Testing eight moments of two qubits

X, Y, Z are Pauli matrices. Does any state have these means?
  (a) ⟨X₁⟩ = 1, ⟨X₂⟩ = 0, ⟨Z₂⟩ = −0.8, ⟨X₁X₂⟩ = 0, ⟨X₁Z₂⟩ = −1, ⟨Y₁Y₂⟩ = 0.6, ⟨Z₁X₂⟩ = −0.6, ⟨Z₁Z₂⟩ = 0.2
  (b) ⟨X₁⟩ = 1, ⟨X₂⟩ = −0.6, ⟨Z₂⟩ = −0.6, ⟨X₁X₂⟩ = −0.6, ⟨X₁Z₂⟩ = −0.8, ⟨Y₁Y₂⟩ = 0, ⟨Z₁X₂⟩ = 0, ⟨Z₁Z₂⟩ = −0.1
  (c) ⟨X₁⟩ = 1, ⟨X₂⟩ = −0.8, ⟨Z₂⟩ = 0.6, ⟨X₁X₂⟩ = −0.8, ⟨X₁Z₂⟩ = 0.6, ⟨Y₁Y₂⟩ = 0, ⟨Z₁X₂⟩ = 0, ⟨Z₁Z₂⟩ = −0.2
  (d) ⟨X₁⟩ = 0.8, ⟨X₂⟩ = −1, ⟨Z₂⟩ = −0.1, ⟨X₁X₂⟩ = −1, ⟨X₁Z₂⟩ = 0, ⟨Y₁Y₂⟩ = 0.6, ⟨Z₁X₂⟩ = 0, ⟨Z₁Z₂⟩ = 0.6

(a) For A = x₁ + x₂·Z₁X₂ + x₃·Z₂ + x₄·X₁Z₂ + x₅·iY₂ with real x, every state has ⟨A†A⟩ = xᵀMx ≥ 0. Here Mᵢⱼ is the real part of ⟨Oᵢ†Oⱼ⟩, for the operators O in A:
  M₁₁ = 1; M₁₂ = ⟨Z₁X₂⟩; M₁₃ = ⟨Z₂⟩; M₁₄ = ⟨X₁Z₂⟩; M₁₅ = 0
  M₂₂ = 1; M₂₃ = 0; M₂₄ = ⟨Y₁Y₂⟩; M₂₅ = −⟨Z₁Z₂⟩
  M₃₃ = 1; M₃₄ = ⟨X₁⟩; M₃₅ = ⟨X₂⟩
  M₄₄ = 1; M₄₅ = ⟨X₁X₂⟩
  M₅₅ = 1
With the given numbers, M = [[1, −0.6, −0.8, −1, 0], [−0.6, 1, 0, 0.6, −0.2], [−0.8, 0, 1, 1, 0], [−1, 0.6, 1, 1, 0], [0, −0.2, 0, 0, 1]]. No principal 2 × 2 minor is negative. Completing squares,
  5xᵀMx = (1/5)(−x₂ + 5x₅)² + (1/5)(−4x₁ + 5x₃ + 5x₄)² + (3/40)(−5x₁ + 8x₂ + 5x₄)² − (1/120)(3x₁ − 35x₄)² + (25/3)x₄².

The squared forms are independent, so a negative coefficient makes xᵀMx negative for some x, and no state has these means. For example, A = Z₁X₂ + Z₂ − X₁Z₂ demands 3 − 2⟨Y₁Y₂⟩ − 2⟨X₁⟩ ≥ 0, but 3 − 2·0.6 − 2 = −0.2.

(b) With the given numbers, M = [[1, 0, −0.6, −0.8, 0], [0, 1, 0, 0, 0.1], [−0.6, 0, 1, 1, −0.6], [−0.8, 0, 1, 1, −0.6], [0, 0.1, −0.6, −0.6, 1]]. Completing squares,
  10xᵀMx = (1/10)(10x₂ + x₅)² + (2/5)(5x₁ − 3x₃ − 4x₄)² + (2/45)(13x₃ + 9x₄ − 15x₅)² − (1/90)(−80x₃ + 3x₅)² + 70x₃².

No state has these means: A = 1 − Z₂ + 2X₁Z₂ + iY₂ demands 7 − 2⟨Z₂⟩ + 4⟨X₁Z₂⟩ − 4⟨X₁⟩ − 2⟨X₂⟩ + 4⟨X₁X₂⟩ ≥ 0, but 7 − 2·(−0.6) + 4·(−0.8) − 4 − 2·(−0.6) + 4·(−0.6) = −0.2.

(c) With the given numbers, M = [[1, 0, 0.6, 0.6, 0], [0, 1, 0, 0, 0.2], [0.6, 0, 1, 1, −0.8], [0.6, 0, 1, 1, −0.8], [0, 0.2, −0.8, −0.8, 1]]. Completing squares,
  5xᵀMx = (1/5)(5x₂ + x₅)² + (1/5)(5x₁ + 3x₃ + 3x₄)² + (1/5)(4x₃ + 4x₄ − 5x₅)² − (1/5)x₅².

No state has these means: A = 4 + Z₁X₂ − 3Z₂ − 3X₁Z₂ − 5iY₂ demands 60 + 8⟨Z₁X₂⟩ − 24⟨Z₂⟩ − 24⟨X₁Z₂⟩ − 6⟨Y₁Y₂⟩ + 10⟨Z₁Z₂⟩ + 18⟨X₁⟩ + 30⟨X₂⟩ + 30⟨X₁X₂⟩ ≥ 0, but 60 − 24·0.6 − 24·0.6 + 10·(−0.2) + 18 + 30·(−0.8) + 30·(−0.8) = −0.8.

(d) With the given numbers, M = [[1, 0, −0.1, 0, 0], [0, 1, 0, 0.6, −0.6], [−0.1, 0, 1, 0.8, −1], [0, 0.6, 0.8, 1, −1], [0, −0.6, −1, −1, 1]]. Completing squares,
  10xᵀMx = (1/10)(10x₁ − x₃)² + (2/5)(5x₂ + 3x₄ − 3x₅)² + (2/5)(5x₃ + 4x₄ − 4x₅)² − (1/10)(x₃ + 20x₅)² + 40x₅².

No state has these means: A = Z₁X₂ + Z₂ + iY₂ demands 3 − 2⟨Z₁Z₂⟩ + 2⟨X₂⟩ ≥ 0, but 3 − 2·0.6 + 2·(−1) = −0.2.